Ground-state bootstrap of two coupled Kerr oscillators

Bosonic modes a and b have, with no cut-off on the number of quanta,
  H = a†²a² − 2a†a + 0.5b†²b² − b†b + (a†b + b†a) − (a†b† + ab).
Bound its lowest eigenvalue E₀ on both sides.

Bounds, including derived ones, are rounded outwards (lower ones down, upper ones up). Widths and growth factors come from the printed numbers, and keep two significant digits.

Means are taken in a ground state, averaged over (a, b) → (−a, −b) and complex conjugation, so they are real. The equations of motion are
  [a, H] = 2a†a² − 2a − b† + b
  [b, H] = b†b² − a† + a − b
Stationarity, ⟨[O, H]⟩ = 0, gives
  O = a²: 4⟨a†a³⟩ − 2⟨a²⟩ + 2⟨ab⟩ − 2⟨b†a⟩ = 0
  O = a†b: −2⟨a†b†a²⟩ + ⟨b†²ab⟩ − ⟨a²⟩ + ⟨a†a⟩ + ⟨b†a⟩ + ⟨b²⟩ − ⟨b†b⟩ = 0
  O = ab: 2⟨a†a²b⟩ + ⟨b†ab²⟩ + ⟨a²⟩ − ⟨a†a⟩ − 3⟨ab⟩ + ⟨b²⟩ − ⟨b†b⟩ − 1 = 0
  O = b²: 2⟨b†b³⟩ + 2⟨ab⟩ − 2⟨b†a⟩ − ⟨b²⟩ = 0
No operator lowers the ground energy, so ⟨O†[H, O]⟩ ≥ 0:
  O = a: −2⟨a†²a²⟩ + 2⟨a†a⟩ + ⟨ab⟩ − ⟨b†a⟩ ≥ 0
  O = a†: 2⟨a†²a²⟩ + 2⟨a†a⟩ − ⟨ab⟩ + ⟨b†a⟩ − 2 ≥ 0
  O = b: −⟨b†²b²⟩ + ⟨ab⟩ − ⟨b†a⟩ + ⟨b†b⟩ ≥ 0
  O = b†: ⟨b†²b²⟩ − ⟨ab⟩ + ⟨b†a⟩ + ⟨b†b⟩ − 1 ≥ 0
  O = a†a: ⟨ab⟩ − ⟨b†a⟩ ≥ 0
  O = a†b: 2⟨a†²b†a²b⟩ − ⟨a†b†²ab²⟩ + ⟨a†a²b⟩ − ⟨a†b†a²⟩ + 3⟨a†b†ab⟩ − ⟨b†ab²⟩ + ⟨b†²ab⟩ − ⟨b†²b²⟩ + 2⟨ab⟩ − ⟨b†a⟩ − ⟨b†b⟩ ≥ 0

For a short certificate, H equals −10.17 + Σ v†Gv, where the positive pivots of G's Gaussian elimination show that it is a sum of squares:
  v = (ab, b†b, b†a, a†b, a†a, a†b†, 1), G = [0.222, 0.0767, −0.0186, −0.024, 0.124, 0, −1.22; 0.0767, 0.5, 0.143, −0.143, −0.2626, −0.0767, −0.8739; −0.0186, 0.143, 0.117, 0, −0.2, 0.024, 0.33; −0.024, −0.143, 0, 0.12, 0.2, 0.0186, 0.26256; 0.124, −0.2626, −0.2, 0.2, 1, −0.124, −1.63025; 0, −0.0767, 0.024, 0.0186, −0.124, 0.0662, 0.4667; −1.22, −0.8739, 0.33, 0.26256, −1.63025, 0.4667, 10.0813], pivots ≈ 0.22, 0.47, 0.068, 0.055, 0.0062, 2.4×10⁻⁴, 0.031
    v†Gv = a†²a² + 0.5b†²b² + 0.024(a†² + a²) − 2.0773a†a − 0.954(a†b† + ab) + 0.93556(a†b + b†a) + 0.0186(b†² + b²) − 1.0616b†b + 10.1475
  v = (b, a, b†, a†), G = [0.0514, 0.0553, −0.0186, −0.0229; 0.0553, 0.065, −0.0231, −0.024; −0.0186, −0.0231, 0.0102, 0.00914; −0.0229, −0.024, 0.00914, 0.0123], pivots ≈ 0.051, 0.0055, 0.0017, 0.0012
    v†Gv = −0.024(a†² + a²) + 0.0773a†a − 0.046(a†b† + ab) + 0.06444(a†b + b†a) − 0.0186(b†² + b²) + 0.0616b†b + 0.0225
So E₀ ≥ −10.17.

By themselves, squares O†O with O above degree 2 add nothing, since their leading terms can't cancel. They count in the rows that impose both ⟨O†O⟩ ≥ 0 and ⟨O†[H, O]⟩ ≥ 0. The table has the least and greatest ⟨H⟩ that the constraints allow, for all O up to a degree, from exactly checked semidefinite duals. The width between them is relative to 1.40, the best upper bound's gain over the best coherent state, whose energy is about −8.373.

constraints | free moments | lower | upper | width | seconds
squares only | 25 | −9.90 | none | — | 0.03
both, degree 2 | 35 | −9.89 | −3.38 | 4.7 | 0.1
both, degree 3 | 76 | −9.793 | −8.69 | 0.79 | 0.6
both, degree 4 | 138 | −9.77184 | −9.755 | 0.012 | 5
both, degree 5 | 225 | −9.77143757 | −9.77110 | 2.4×10⁻⁴ | 56

A trial state with 30 oscillator states a mode gives E₀ ≤ −9.77143756. With constraints left out at degree 4, each bound's distance from the opposite end of the best interval, [−9.77143757, −9.77143756], grows by the factor in brackets:

restriction | lower | upper
O above degree 2 only annihilates | −9.838 (×170) | −5.81 (×240)
O above degree 2 has at most one creation operator | −9.788 (×41) | −9.11 (×40)
no O above degree 2 mixes modes | −9.785 (×34) | −7.73 (×120)
⟨O†[H, O]⟩ ≥ 0 only to degree 3, stationarity kept | −9.77184 (×1.0) | −9.748 (×1.4)
⟨O†O⟩ only to degree 3 | −9.7787 (×18) | −9.684 (×5.3)

With ⟨H⟩ at most the trial state's energy, the constraints bound other means, beside uncertified values.

mean of | certified at degree 4 | an optimum with squares only
a†a | [2.4181, 2.4200] | 2.43
b†b | [3.0183, 3.0220] | 3.03
a†²a² | [4.4743, 4.4803] | 4.43
a†² + a² | [−3.6435, −3.6404] | −3.64
a†b + b†a | [−4.9728, −4.9683] | −4.98
a†b† + ab | [5.1905, 5.1947] | 5.17
a†b†ab | [7.4273, 7.4369] | 7.42

The best coherent state, rounded to a = 1.5i and b = −1.7i, gives E₀ ≤ −8.351. The ratio ⟨a†²a²⟩/⟨a†a⟩² is in [0.7640, 0.7663], so the number distribution is narrower than Poisson's. The covariance of a†a and b†b is positive, in [0.114, 0.139].